Casimir inequalities for a spin-(1, ½) Heisenberg strip with two sites, one pentagon and one hexagon per cell

Each cell n ∈ ℤ has spins aₙ and bₙ of lengths 1 and ½ (ħ = 1), and

H = Σₙ [aₙ·aₙ₊₁ + aₙ·bₙ₊₁ + bₙ·aₙ₊₂].

Bound the ground-state energy per cell, e, in exact rationals by adding angular momenta.

Bounds and percentage ranges are rounded outwards (lower ends down, upper ends up), but a fraction's decimal after ≈ is rounded to the nearest. The gap and percentages come from the printed bounds.

Averaged over n, let x = ⟨aₙ·aₙ₊₁⟩ and y = ⟨aₙ·bₙ₊₁ + bₙ·aₙ₊₂⟩/2, so that e = x + 2y. A block here is two groups of spins, with one coupling inside each and one between them. The pairs in a group of total length A add up to [A(A + 1) − Σs(s + 1)]/2, and groups of lengths A ≥ B have a scalar product in [−B(A + 1), AB]. A block's lowest level, averaged over its images under the lattice's symmetries, is a linear inequality on the means, and a linear program combines these.

Single bonds give x ≥ −2 and y ≥ −1, so e ≥ −2 − 2 = −4.

Blocks of three spins:
- a₂·(a₁ + a₃) ≥ −1×(2 + 1), so x ≥ −3/2 (the last optimum had −2).
- b₂·(a₁ + a₄) ≥ −½×(2 + 1), so y ≥ −3/4 (was −1).
Then e = x + 2y ≥ −3/2 − 3/2 = −3. An optimal point is x = −3/2, y = −3/4.

Blocks of four spins:
- a₂·(a₁ + a₃ + b₃) ≥ −1×(5/2 + 1), so 2x + y ≥ −7/2 (was −15/4).
Then e = (1/2)(2x + y) + (3/2)y ≥ −7/4 − 9/8 = −23/8 = −2.875. An optimal point is x = −11/8, y = −3/4.

Blocks of five spins:
- a₃·(b₁ + a₂ + a₄ + b₄) ≥ −1×(3 + 1), so x + y ≥ −2 (was −17/8).
Then e = (x + y) + y ≥ −2 − 3/4 = −11/4 = −2.75. An optimal point is x = −5/4, y = −3/4. Such blocks of six gain nothing in x and y alone.

Bring in the uncoupled p = ⟨aₙ·aₙ₊₂⟩ and q = ⟨aₙ·aₙ₊₃⟩, which must cancel in the end:
- With a₂ + a₃ of length 0, 1 or 2, (a₁ + a₄)·(a₂ + a₃) + 3 a₂·a₃ is at least 0 − 6 = −6, −3 − 3 = −6 or −6 + 3 = −3, so 5x + 2p ≥ −6.
- With a₁ + a₂ of length 0, 1 or 2, −a₄·(a₁ + a₂) + a₁·a₂ is at least 0 − 2 = −2, −1 − 1 = −2 or −2 + 1 = −1, so x − p − q ≥ −2.
- With a₁ + a₄ of length 0, 1 or 2, 4 b₂·(a₁ + a₄) + a₁·a₄ is at least 0 − 2 = −2, −4 − 1 = −5 or −6 + 1 = −5, so 8y + q ≥ −5.
Then e = (2/9)(x + y) + (1/9)(5x + 2p) + (2/9)(x − p − q) + (2/9)(8y + q) ≥ −4/9 − 2/3 − 4/9 − 10/9 = −8/3 ≈ −2.6667. An optimal point is x = −4/3, y = −2/3, p = 1/3, q = 1/3.

Bring in the uncoupled r = ⟨aₙ·bₙ + bₙ·aₙ₊₁⟩/2 and t = ⟨aₙ·bₙ₊₂ + bₙ·aₙ₊₃⟩/2, which must cancel in the end:
- With b₁ + a₃ + a₄ of length ½, 3/2 or 5/2, −3 a₁·(b₁ + a₃ + a₄) + 2 (b₁·a₃ + b₁·a₄ + a₃·a₄) is at least −3/2 − 4 = −11/2, −9/2 − 1 = −11/2 or −15/2 + 4 = −7/2, so 2x + 2y − 3p − 3q − 3r + 2t ≥ −11/2.
- With a₁ + a₃ + b₃ of length ½, 3/2 or 5/2, 5 a₂·(a₁ + a₃ + b₃) + 2 (a₁·a₃ + a₁·b₃ + a₃·b₃) is at least −5 − 4 = −9, −25/2 − 1 = −27/2 or −35/2 + 4 = −27/2, so 10x + 5y + 2p + 2r + 2t ≥ −27/2.
- With a₁ + a₂ + a₄ of length 0, 1, 2 or 3, −4 b₁·(a₁ + a₂ + a₄) + a₁·a₂ + a₁·a₄ + a₂·a₄ is at least 0 − 3 = −3, −2 − 2 = −4, −4 + 0 = −4 or −6 + 3 = −3, so x + p + q − 8r − 4t ≥ −4.
- With a₁ + b₁ of length ½ or 3/2, −3 a₄·(a₁ + b₁) + 2 a₁·b₁ is at least −3/2 − 2 = −7/2 or −9/2 + 1 = −7/2, so −3q + 2r − 3t ≥ −7/2.
- a₁·b₃ ≤ ½×1, so t ≤ 1/2.
Then e = (211/3583)(2x + 2y − 3p − 3q − 3r + 2t) + (316/3583)(10x + 5y + 2p + 2r + 2t) + (1/3583)(x + p + q − 8r − 4t) + (1291/7166)(8y + q) + (9/7166)(−3q + 2r − 3t) − (2073/7166)t ≥ −2321/7166 − 4266/3583 − 4/3583 − 6455/7166 − 63/14332 − 2073/14332 = −9192/3583 ≈ −2.5654.

All two-group blocks of up to six among seven consecutive spins (ordered a₁, b₁, a₂, …), with 9 unknowns, give e ≥ −2.4586 from 8 inequalities, a separate certificate that is not printed. The uncoupled p, q, r and t were picked with hindsight, by trying subsets of the means in this program's certificate.

From above, take products of blocks in which two groups at full length are coupled to their least total spin. The projection theorem gives the moments, and a bond between blocks has their product. Periods of 1, 2, 3 and 4 cells were searched.
- Single spins, repeated every three cells: point a₁, b₁, b₃ up and a₂, b₂, a₃ down. Then x = (−2×1 + 1)/3 = −1/3 and y = −1/2, so e ≤ −4/3 ≈ −1.3333.
- Pairs, repeated every three cells: couple a₃ with b₁ to total spin ½, pointing down, so that ⟨b₁·a₃⟩ = −1, ⟨aᶻ₃⟩ = −2/3 and ⟨bᶻ₁⟩ = 1/6; point a₁, b₃ up and a₂, b₂ down. Then x = (−1 + 2/3 − 2/3)/3 = −1/3 and y = (−4×1/2 − 1/9 − 1)/6 = −14/27, so e ≤ −37/27 ≈ −1.3704.
- Up to five spins, repeated every two cells: couple a₁ + b₃ (spin 3/2) with a₂ + b₂ (spin 3/2) to a singlet, so that, for example, ⟨a₁·a₂⟩ = −5/3, ⟨a₁·b₂⟩ = −5/6 and ⟨b₂·b₃⟩ = −5/12. Then x = (−5/3 + 0)/2 = −5/6 and y = (−2×5/6 + 2×0)/4 = −5/12, so e ≤ −5/3 ≈ −1.6667.

Numerically, locally translation-invariant density matrices on 9 spins certify e ≥ −2.325 (2 s for the best cluster tried), and a matrix-product state of bond dimension 32 certifies e ≤ −2.164 (3 s). The gap between the rational bounds −2.4586 (from all two-group blocks) and −5/3 is 0.792, about 37% of |e| ≈ 2.164. By the numerical bounds, the rational lower bound's own error is 16 to 38% of that gap.

The matrix-product state has x = −0.956, y = −0.604, p = 0.097, q = 0.417, r = 0.170 and t = 0.362 (uncertified). Its excess over −9192/3583, which includes its own error, is the sum of each inequality's slack times its multiplier:

inequality | slack | multiplier | product
2x + 2y − 3p − 3q − 3r + 2t ≥ −11/2 | 1.052 | 211/3583 | 0.062
10x + 5y + 2p + 2r + 2t ≥ −27/2 | 2.178 | 316/3583 | 0.192
x + p + q − 8r − 4t ≥ −4 | 0.750 | 1/3583 | 0.0002
8y + q ≥ −5 | 0.585 | 1291/7166 | 0.105
−3q + 2r − 3t ≥ −7/2 | 1.503 | 9/7166 | 0.002
t ≤ 1/2 | 0.138 | 2073/7166 | 0.040

These products, from the rounded means, add up to 0.4012.

With coupling J on the y bonds, e = x + 2Jy. Leaving out the uncoupled pairs, the inequalities above give:

J | optimal x, y | e ≥
0 to 1/2 | −3/2, −1/2 | −3/2 − J
1/2 to 4 | −5/4, −3/4 | −5/4 − (3/2)J